Anticommutation bounds for the Kitaev model on a trivalent cage of 1 triangle, 5 quadrilaterals, 3 hexagons and 1 heptagon

With Pauli matrices X, Y, Z on 16 sites, H is the sum of
XᵢXⱼ on i–j = 1–4, 2–3, 5–6, 7–16, 8–9, 10–11, 12–13, 14–15
3YᵢYⱼ on i–j = 1–2, 3–4, 5–13, 6–7, 8–15, 9–10, 11–12, 14–16
3ZᵢZⱼ on i–j = 1–11, 2–10, 3–6, 4–5, 7–8, 9–12, 13–14, 15–16
Bound its lowest eigenvalue E₀.

Bounds are rounded outwards (lower ones down, upper ones up). Percentages come from the printed bounds.

The 24 terms alone give E₀ ≥ −8×1 − 16×3 = −56. If strings P anticommute in pairs, (Σ cP)² = Σ c². Split H into such groups, and add up their minima:
  X₁X₄ + 3Y₃Y₄ + 3Z₄Z₅ ≥ −√19
  X₂X₃ + 3Y₁Y₂ + 3Z₂Z₁₀ ≥ −√19
  X₅X₆ + 3Y₆Y₇ + 3Z₃Z₆ ≥ −√19
  X₇X₁₆ ≥ −1
  X₈X₉ + 3Y₈Y₁₅ + 3Z₇Z₈ ≥ −√19
  X₁₀X₁₁ + 3Y₁₁Y₁₂ + 3Z₁Z₁₁ ≥ −√19
  X₁₂X₁₃ + 3Y₅Y₁₃ + 3Z₁₃Z₁₄ ≥ −√19
  X₁₄X₁₅ + 3Y₁₄Y₁₆ + 3Z₁₅Z₁₆ ≥ −√19
  3Y₉Y₁₀ + 3Z₉Z₁₂ ≥ −√18
So E₀ ≥ −7×√19 − 1 − √18 ≥ −35.755.

Halving some terms between two groups does better:
  0.5X₁X₄ + 1.5Y₁Y₂ + 1.5Z₁Z₁₁ ≥ −√4.75
  0.5X₁X₄ + 1.5Y₃Y₄ + 1.5Z₄Z₅ ≥ −√4.75
  0.5X₂X₃ + 1.5Y₁Y₂ + 1.5Z₂Z₁₀ ≥ −√4.75
  0.5X₂X₃ + 1.5Y₃Y₄ + 1.5Z₃Z₆ ≥ −√4.75
  0.5X₅X₆ + 1.5Y₅Y₁₃ + 1.5Z₄Z₅ ≥ −√4.75
  0.5X₅X₆ + 1.5Y₆Y₇ + 1.5Z₃Z₆ ≥ −√4.75
  0.5X₇X₁₆ + 1.5Y₆Y₇ + 1.5Z₇Z₈ ≥ −√4.75
  0.5X₇X₁₆ + 1.5Y₁₄Y₁₆ + 1.5Z₁₅Z₁₆ ≥ −√4.75
  0.5X₈X₉ + 1.5Y₈Y₁₅ + 1.5Z₇Z₈ ≥ −√4.75
  0.5X₈X₉ + 1.5Y₉Y₁₀ + 1.5Z₉Z₁₂ ≥ −√4.75
  0.5X₁₀X₁₁ + 1.5Y₉Y₁₀ + 1.5Z₂Z₁₀ ≥ −√4.75
  0.5X₁₀X₁₁ + 1.5Y₁₁Y₁₂ + 1.5Z₁Z₁₁ ≥ −√4.75
  0.5X₁₂X₁₃ + 1.5Y₅Y₁₃ + 1.5Z₁₃Z₁₄ ≥ −√4.75
  0.5X₁₂X₁₃ + 1.5Y₁₁Y₁₂ + 1.5Z₉Z₁₂ ≥ −√4.75
  0.5X₁₄X₁₅ + 1.5Y₈Y₁₅ + 1.5Z₁₅Z₁₆ ≥ −√4.75
  0.5X₁₄X₁₅ + 1.5Y₁₄Y₁₆ + 1.5Z₁₃Z₁₄ ≥ −√4.75
So E₀ ≥ −16×√4.75 ≥ −34.872.

From above, take a stabilizer state with Z₁Z₁₁ = Z₂Z₁₀ = Z₃Z₆ = Z₄Z₅ = Z₇Z₈ = Z₉Z₁₂ = Z₁₃Z₁₄ = Z₁₅Z₁₆ = −1. The other 16 terms average 0, as each anticommutes with one of these (X₁X₄ with Z₁Z₁₁, X₂X₃ with Z₂Z₁₀, X₅X₆ with Z₃Z₆, X₇X₁₆ with Z₇Z₈, X₈X₉ with Z₇Z₈, X₁₀X₁₁ with Z₁Z₁₁, X₁₂X₁₃ with Z₉Z₁₂, X₁₄X₁₅ with Z₁₃Z₁₄, …). So E₀ ≤ −8×3 = −24.

A Lanczos vector on 65,536 states certifies E₀ ≤ −32.85358. Relative to that upper bound, the groups are 6.1% off and the stabilizer state 27%. A moment bound minimizes ⟨H⟩ requiring only ⟨O†O⟩ ≥ 0, for O in the span of 1 and:
  the 48 single Paulis (24 moments after symmetry): no gain over −56
  the 24 terms, knowing only which anticommute (Lovász): E₀ ≥ −34.872, 6.1% off
  the terms, with their true products (252 moments): E₀ ≥ −34.872, 6.1% off
  + all strings on a site or bond (394 moments, 0.2 s): E₀ ≥ −34.872, 6.1% off
  + products of touching terms (1191 moments, 1 s): E₀ ≥ −32.935, 0.25% off

Uncertified means of each type of term:
term | Lovász | last relaxation | a ground state
XX | −0.229 | −0.269 | −0.254
YY | −0.688 | −0.631 | −0.633
ZZ | −0.688 | −0.651 | −0.651